Beyond T2 with three-electron density matrices: methylketene (CH₃CHCO) with C1–O at 1.4 Å, (8e, 7o)

The model geometry is Cs, with these bond lengths in Å: C1–O 1.17; C1–C2 1.29; C2–C3 1.50; C2–H1 1.08; C3–H2, C3–H4 1.09; C3–H3 1.09. Angles: O–C1–C2 180°, C1–C2–C3 124°, H1–C2–C3 117°, H3–C3–C2 111°, H2–C3–C2 110°. Dihedrals: H2–C3–C2–C1 −120°, C1–C2–C3–H3 0°, H1–C2–C3–H3 180°. From there C1–O is set to 1.4 Å, the pieces moving rigidly. H is the Coulomb Hamiltonian of 8 electrons in the 7 natural orbitals of a ¹A′ CASSCF/6-31G solution, with 11 inner orbitals (10 a′, 1 a″) kept full. This finite model is defined by its integrals in double precision, and its lower bounds say nothing about the continuum.

Orbitals (Cs labels; main atomic weights):
1 (a″): π(C1–O); O 2p 75%, C1 2p 23%
2 (a′): σ(C1–O); O 2p 61%, C1 2p 23%
3 (a″): mixed; C2 2p 54%, C1 2p 29%
4 (a′): π(C1–O); O 2p 71%, C1 2p 28%
5 (a′): π*(C1–O); C1 2p 63%, O 2p 28%
6 (a″): π*(C1–O, C1–C2); C1 2p 47%, C2 2p 40%
7 (a′): σ*(C1–O); O 2p 34%, C1 2s 28%, C1 2p 22%

The determinant Φ with occupations |2222000⟩ lies at −190.5997 hartree. E is H's lowest singlet eigenvalue, in millihartree (mEh) from there, and −E will be called the correlation energy. How much of the gap that the two-electron conditions leave do the four three-electron conditions close, and which of them matter?

Energy bounds are rounded outwards (lower ones down, upper ones up). The gaps and percentages that follow come from the printed numbers, except the last sentence's shares, which are rounded to add up to 100%.

⟨H⟩ is linear in the one- and two-electron density matrices (the moments), so its minimum under conditions that every state obeys is a lower bound, here certified in interval arithmetic. The minimizing moments are called the optimum. With annihilators a, occupations n = a†a and their total N, ⟨B†B⟩ ≥ 0 for any linear combination B of monomials aa (D), a†a† (Q) or a†a (G). For aaa (T1) or a†aa (T2), the three-electron terms cancel in ⟨B†B + BB†⟩ ≥ 0. The moments are spin-invariant, and obey the sum rules ⟨X(N − 8)⟩ = ⟨XS_z⟩ = 0 for X = 1 or a†a.

Full CI (254 ¹A′ functions) gives a state Ψ with the leading weights |2222000⟩ 0.895, |2220200⟩ 0.025, |2202020⟩ 0.025, |2121101⟩ 0.017, |1221110⟩ 0.010, |2022002⟩ 0.0080. Ψ proves E ≤ −154.0006 and is numerically exact, so a lower bound's gap to that is its own slack. With two-electron moments alone:
conditions | E ≥ | gap | gap over −E | seconds
DQG | −166.79 | 12.7894 | 8.3% | 0.2
DQG+T1 | −160.10 | 6.0994 | 4.0% | 0.3
DQG+T1+T2 | −155.137 | 1.1364 | 0.74% | 2.1

T1 and T2 each ask only that a sum of two squares be positive. With three-electron moments as further unknowns, each square can be held positive alone: ⟨B†B⟩ ≥ 0 for B of type aaa (D3) and a†a†a† (Q3), which add up to T1, and a†aa (E3) and a†a†a (F3), which add up to T2. The sum rules, now also with X = a†a†aa, tie the 56 electron triples to the 28 pairs. The unknowns grow from 353 to 3,871, and the new conditions are matrices of these sizes, by spatial symmetry.
operators | a′ | a″
D3, Q3, spin 1/2 | 56 | 56
D3, Q3, spin 3/2 | 16 | 19
E3, F3, spin 1/2 | 172 | 171
E3, F3, spin 3/2 | 72 | 75

Each line below adds some of them to DQG+T1+T2. An eigenvalue is the least value of a condition's mean square over B with coefficients of norm 1, and the last column has those below −10⁻⁵ of the conditions left out, at the optimum found. That optimum is uncertified. Its three-electron moments do not enter ⟨H⟩ and need not be unique, so one violated inequality can sometimes be mended at no cost, even where the whole condition cannot.
added | E ≥ | gap over −E | share of the DQG+T1+T2 gap closed | seconds | eigenvalues
D3 and Q3 | −155.137 | 0.74% | 0% | 51 | E3 −0.0091, F3 −0.0089
E3 | −154.428 | 0.28% | 62% | 51 | Q3 −0.0011, F3 −0.0017
F3 | −154.1555 | 0.10% | 86% | 45 | D3 −0.00045, Q3 −0.00004, E3 −0.0011
E3 and F3 | −154.0734 | 0.047% | 94% | 50 | Q3 −0.00002
all four | −154.0697 | 0.045% | 94% | 53 | –

With D3 and Q3, the optimum violates E3, for example on orbitals 1 [π(C1–O)], 3 [mixed], 4 [π(C1–O)], 5 [π*(C1–O)] and 7 [σ*(C1–O)]. Take B₁ = a†₁↓a₇↓a₅↑ and B₂ = a†₃↓a₇↑a₄↓.
rounded mean of | Ψ | optimum
B₁†B₁ = (1−n₁↓)n₅↑n₇↓ = n₅↑n₇↓ − n₁↓n₅↑n₇↓ | 0.0005 | 0.0000
B₂†B₂ = (1−n₃↓)n₄↓n₇↑ | 0.0004 | −0.0002
B₁†B₂ = a†₅↑a†₇↓a₁↓a†₃↓a₇↑a₄↓ = −a†₃↓a†₅↑a†₇↓a₇↑a₄↓a₁↓ | 0.0000 | −0.0005
The last column's −0.0002 for B₂ is already impossible, and the cross term makes it worse. For B = B₁ + B₂, ⟨B†B⟩ = 0.0000 − 0.0002 − 2×0.0005 = −0.0012, against 0.0009 in Ψ. T2 lets this pass, because the optimum's ⟨BB†⟩ is about 0.97, which makes up for it. Imposing this 2×2 block alone gains next to nothing.

With E3, the optimum violates F3, for example on orbitals 1 [π(C1–O)], 2 [σ(C1–O)] and 3 [mixed]. Take B₁ = a†₁↑a†₂↑a₃↓ and B₂ = a†₁↑a†₃↑a₂↓.
rounded mean of | Ψ | optimum
B₁†B₁ = (1−n₁↑)(1−n₂↑)n₃↓ = n₃↓ − n₁↑n₃↓ − n₂↑n₃↓ + n₁↑n₂↑n₃↓ | 0.00152 | 0.00164
B₂†B₂ = (1−n₁↑)n₂↓(1−n₃↑) | 0.00004 | −0.00007
B₁†B₂ = −(1−n₁↑)a†₃↑a†₃↓a₂↓a₂↑ | −0.00003 | −0.00074
The last column's −0.00007 for B₂ is already impossible, and the cross term makes it worse. For B = B₁ + 2B₂, ⟨B†B⟩ = 0.00164 − 4×0.00007 − 4×0.00074 = −0.00160, against 0.00156 in Ψ. T2 lets this pass, because the optimum's ⟨BB†⟩ is about 0.099, which makes up for it. Imposing this 2×2 block alone gives E ≥ −154.426, closing 0.5% of the gap of that rung.

With F3, the optimum violates E3, for example on orbitals 2 [σ(C1–O)], 4 [π(C1–O)], 5 [π*(C1–O)] and 7 [σ*(C1–O)]. Take B₁ = a†₅↓a₄↑a₂↑, B₂ = a†₄↓a₇↑a₄↑ and B₃ = a†₅↓a₇↑a₅↑.
rounded mean of | Ψ | optimum
B₁†B₁ = n₂↑n₄↑(1−n₅↓) = n₂↑n₄↑ − n₂↑n₄↑n₅↓ | 0.926579 | 0.926309
B₂†B₂ = n₄↑(1−n₄↓)n₇↑ | 0.006150 | 0.006168
B₃†B₃ = n₅↑(1−n₅↓)n₇↑ | 0.002320 | 0.002192
B₁†B₂ = −n₄↑a†₂↑a†₄↓a₇↑a₅↓ | −0.073707 | −0.073794
B₁†B₃ = (1−n₅↓)a†₂↑a†₄↑a₇↑a₅↑ | 0.043266 | 0.043297
B₂†B₃ = n₇↑a†₄↑a†₅↓a₅↑a₄↓ | −0.003707 | −0.003677
For B = B₁ + 45B₂ + 58B₃, the last column gives ⟨B†B⟩ = 0.926309 + 2025×0.006168 + 3364×0.002192 − 90×0.073794 + 116×0.043297 − 5220×0.003677 = −0.022551, against 0.219495 in Ψ. T2 lets this pass, because the optimum's ⟨BB†⟩ is about 6.4, which makes up for it. Imposing this 3×3 block alone gains next to nothing.

The optima can be compared with Ψ. In this selection, n with no arrow counts both spins, and S is an orbital's spin.
rounded mean of | Ψ | all four | DQG+T1+T2 | DQG
n₁ | 1.974 | 1.974 | 1.973 | 1.961
n₂ | 1.952 | 1.952 | 1.950 | 1.946
n₃ | 1.943 | 1.943 | 1.943 | 1.934
n₄ | 1.910 | 1.910 | 1.908 | 1.898
n₅ | 0.091 | 0.091 | 0.092 | 0.122
n₆ | 0.081 | 0.082 | 0.083 | 0.077
n₇ | 0.048 | 0.049 | 0.050 | 0.062
a†₅↑a†₅↓a₄↓a₄↑ | −0.160 | −0.160 | −0.161 | −0.168
a†₆↑a†₆↓a₃↓a₃↑ | −0.158 | −0.158 | −0.158 | −0.171
a†₇↑a†₇↓a₂↓a₂↑ | −0.096 | −0.096 | −0.097 | −0.101
S₄·S₅ | −0.019 | −0.019 | −0.019 | −0.017
S₂·S₇ | −0.015 | −0.015 | −0.015 | −0.016

So −154.0697 ≤ E ≤ −154.0006. The three-electron conditions divide the gap by about 1.1364/0.0691 = 16, for 25 times the run time. What is left is the sum of the certificate's squares in Ψ. In the one found, before rounding, F3 holds 62%, E3 holds 33% and Q3 holds 5%.